Seven quantum particles joined as a network of 12 bonds: bounds from springs

Seven distinguishable particles of mass 1 move in the two-dimensional continuum at zero total momentum. They are bonded along 12, 15, 16, 25, 27, 34, 36, 37, 45, 46, 47, 67, and H = Σpᵢ²/2mᵢ + Σ_bonds v(r), with ħ = 1. Bound the ground-state energy E for v = −1/r and v = r⁴.

Bounds are rounded outwards (lower ones down, upper ones up), and the constants in their formulas in the safe direction. Percentages come from the printed numbers.

If the kinetic energy is at least Σap², with each p conjugate to its bond, then E is at least the sum of the lowest levels e(a) of ap² + v. The naive split divides each particle's 1/2m equally among its bonds. Any springs kr²/2 on the bonds give a split that wastes nothing: if their ground state has ⟨r²⟩ = D on a bond, then a = kD²/2 and p = Σₗ⟨rₗ·r⟩pₗ/⟨r²⟩ (optimized Hall–Post). In the tables D, a and e are rounded down in turn, and sums count each bond of a row. For k = 1 the normal modes' z = ω² solve (z² − 6z + 7)(z² − 9z + 19)² = 0, and are 1.59, 3.38, 3.38, 4.41, 5.62, 5.62, so Σω = ΣD ≈ 11.78.
bonds | naive a | D | a
12, 15, 25 | 1/6 + 1/6 = 1/3 | 1.02017 | 0.52037
16, 27, 45 | 1/6 + 1/8 = 7/24 | 1.03195 | 0.53246
34, 36, 37 | 1/6 + 1/8 = 7/24 | 0.96296 | 0.46364
46, 47, 67 | 1/8 + 1/8 = 1/4 | 0.91116 | 0.41510

For v = −1/r, scaling gives e(a) = −1/a. The best springs obey k ∝ 1/D^(3/2), solved by iteration (0.06 s) and rounded.
bond | naive e | e at k = 1 | tuned k | D | a | e
12 (×3) | −3.000 | −1.922 | 0.67 | 1.2366 | 0.5122 | −1.953
16 (×3) | −3.429 | −1.879 | 0.69 | 1.2099 | 0.5050 | −1.981
34 (×3) | −3.429 | −2.157 | 0.91 | 1.0072 | 0.4615 | −2.167
46 (×3) | −4.000 | −2.410 | 1 | 0.9449 | 0.4464 | −2.241
Summing over bonds gives E ≥ −41.574 (naive), −25.104 (k = 1) and −25.026 (tuned k). Parabolas α + 1.4 kr²/2 that touch v lie above it, so envelope theory gives Σα + Σω ≤ −18.765 + 10.576 × √1.4, and E ≤ −6.251. A Gaussian with variances sD has ⟨H⟩ ≤ 2.6438/s − 14.413/√s, so E ≤ −19.643 at s = 0.135. Write it as exp(−ρ²/4s). Any function of this hyperradius ρ sees at most −0.88127∇² − 46.729/ρ in 12 dimensions, the operator that reproduces those terms, so E ≤ −20.477.
Thus −25.026 ≤ E ≤ −20.477. Relative to the best upper bound, the three splits fall short by 103%, 23% and 22%, and the envelope misses by 69%. Tuning the springs closes 2% of the gap left at k = 1.

For v = r⁴, scaling gives e(a) ≥ 2.34482 a^(2/3). The best springs obey k ∝ D, solved by iteration (0.06 s) and rounded.
bond | naive e | e at k = 1 | tuned k | D | a | e
12 (×3) | 1.127 | 1.51699 | 0.99 | 1.02543 | 0.52049 | 1.51722
16 (×3) | 1.031 | 1.54040 | 1 | 1.04029 | 0.54110 | 1.55702
34 (×3) | 1.031 | 1.40463 | 0.95 | 0.99059 | 0.46610 | 1.40959
46 (×3) | 0.930 | 1.30480 | 0.91 | 0.94337 | 0.40492 | 1.28338
Summing over bonds gives E ≥ 12.357 (naive), 17.30046 (k = 1) and 17.30163 (tuned k). Parabolas α + 2.58 kr²/2 that touch v lie below it, so envelope theory gives Σα + Σω ≥ −4.632 + 11.565 × √2.58, and E ≥ 13.944. A Gaussian with variances sD has ⟨H⟩ ≤ 2.8913/s + 96.120 s², so E ≤ 17.570 at s = 0.247. Functions of its hyperradius see at most −0.96377∇² + 0.57215 ρ⁴ in 12 dimensions, so E ≤ 17.488.
Thus 17.30163 ≤ E ≤ 17.488. Relative to the best upper bound, the three splits fall short by 29%, 1.1% and 1.1%, and the envelope misses by 20%. Tuning the springs closes under 1% of the gap left at k = 1.